An acceptor in a cubic valence band under uniaxial strain

The Luttinger parameters are γ₁ = 1, γ₂ = 0.2 and γ₃ = 0.4. With spin-3/2 matrices J, in effective atomic units, H = 0.75p² − 0.2Σ_a p_a²J_a² − 0.4Σ_(a<b) p_ap_b(J_aJ_b + J_bJ_a) − 0.25J_z² − 1/r. Enclose E, the lowest level with F_z = L_z + J_z ≡ 3/2 mod 4 and odd parity, in the 3D continuum.

Bounds, including intermediate ones, are rounded outwards (lower ones down, upper ones up). Gaps and percentages come from the printed numbers.

The bands' inverse masses are 0.6 and 1.4 along [001], and 0.2 and 1.8 along [111]. At p = 0 the states J_z = 3/2, 1/2, −1/2, −3/2 have energies −0.5625, −0.0625, −0.0625 and −0.5625, so the lowest edge is E₀ = −0.5625. The kinetic energy is ½p·Gp for a 12×12 matrix G, whose symmetric choice has eigenvalues −0.3211 (×4), 1.121 (×4), 1.8 (×2) and 2.6 (×2). The momenta commute, so −0.07iε_abc J_c + 0.27iε_abc J_c³ can be added to G_ab for free, which makes them 0.1920 (×4), 0.2043 (×4), 1.39875 (×2) and 3.80875 (×2).

The kinetic energy is at least 0.0955p², and the sector's lowest Coulomb level has n = 2, so E ≥ −1/(2·0.191·2²) − 0.5625 ≥ −1.2170. From above, the trial function r e^(−λr) with nℓ, m, spin = 2p, 0, 3/2 has ⟨H⟩ = 0.42λ² − 0.5λ − 0.5625, and λ = 0.6 gives E ≤ −0.7113.

To prove E ≥ ε, show that H − ε has no negative eigenvalue. For a share t of the kinetic energy, write H − ε = [t(p² + λ²)/2 − 1/r] + W. The bracket is diagonal in the Sturmians, which are Coulomb functions with the common exponent λ and ⟨1/r⟩ = 1. Its entries are tλn − 1, with n = radial nodes + ℓ + 1, so only the first few are negative. W is a sum of squares ‖Xψ‖². Projecting each Xψ on a few Sturmians can only lower it, and leaves a finite matrix (Bazley–Fox).

Now every square is projected on n ≤ N + 1 and ℓ ≤ max ℓ + 1. The upper bound is Rayleigh–Ritz's on n ≤ N, with its own λ, and both are checked in interval arithmetic.
N | max ℓ | functions | λ | t | lower | upper | gap/binding | seconds, given λ
2 | 1 | 3 | 1.9 | 0.19 | −0.93 | −0.724 | 0.90 | 0.08
3 | 2 | 6 | 1.7 | 0.19 | −0.841 | −0.734 | 0.47 | 0.1
4 | 3 | 16 | 1.7 | 0.17 | −0.812 | −0.780 | 0.14 | 0.1
6 | 5 | 47 | 2 | 0.11 | −0.7958 | −0.7891 | 0.029 | 0.1
8 | 6 | 89 | 2 | 0.11 | −0.7928 | −0.7904 | 0.010 | 0.2
11 | 7 | 212 | 2 | 0.11 | −0.79188 | −0.79153 | 0.0015 | 0.3
15 | 8 | 356 | 2.5 | 0.073 | −0.791742 | −0.79157 | 7.5e-4 | 0.6
19 | 9 | 690 | 3 | 0.05 | −0.791679 | −0.791652 | 1.2e-4 | 2
The binding energy obeys 0.229152 ≤ E₀ − E ≤ 0.229179, and relative gaps use its lower end. The earlier lower bound falls short of the best upper one by 186% (G's least eigenvalue).

At N = 11 and ε = −0.79188, W = ½p·(G − 0.11)p + diag(0.00938, 0.50938, 0.50938, 0.00938).

Keeping only the lowest angular momenta, at N = 11 and the same λ, with t searched afresh:
max ℓ | its weight in ψ at N = 19 (uncertified) | lower | upper
1 | 0.9417 | −0.92 | −0.736
3 | 0.0525 | −0.7988 | −0.7862
5 | 0.0054 | −0.7929 | −0.79081

The best Ritz function's moments (uncertified), with the first trial's in brackets, are ⟨1/r⟩ ≈ 0.598 (0.300), ⟨r⟩ ≈ 2.24 (4.17), ⟨p²⟩ ≈ 1.61 (0.360), ⟨J_z⟩ ≈ 1.31 (1.50) and ⟨J_z²⟩ ≈ 1.97 (2.25).

Other levels, bounded the same way:
sector | level | lower | upper | level − E ≥ | ≤
F_z ≡ 3/2 mod 4, even | 1 | −1.3745 | −1.3728 | −0.5829 | −0.5811
F_z ≡ 1/2 mod 4, even | 1 | −1.0880 | −1.0850 | −0.2964 | −0.2933
F_z ≡ 1/2 mod 4, odd | 1 | −0.75240 | −0.75221 | 0.03925 | 0.03947

Varying the coefficient of J_z²:
coefficient of J_z² | E₀ | binding at least | at most
0 | 0 | 0.37240 | 0.37276
−0.125 | −9/32 | 0.27936 | 0.27966
−0.25 | −0.5625 | 0.22915 | 0.22918
−0.5 | −1.125 | 0.19041 | 0.19046
−1 | −2.25 | 0.17112 | 0.17114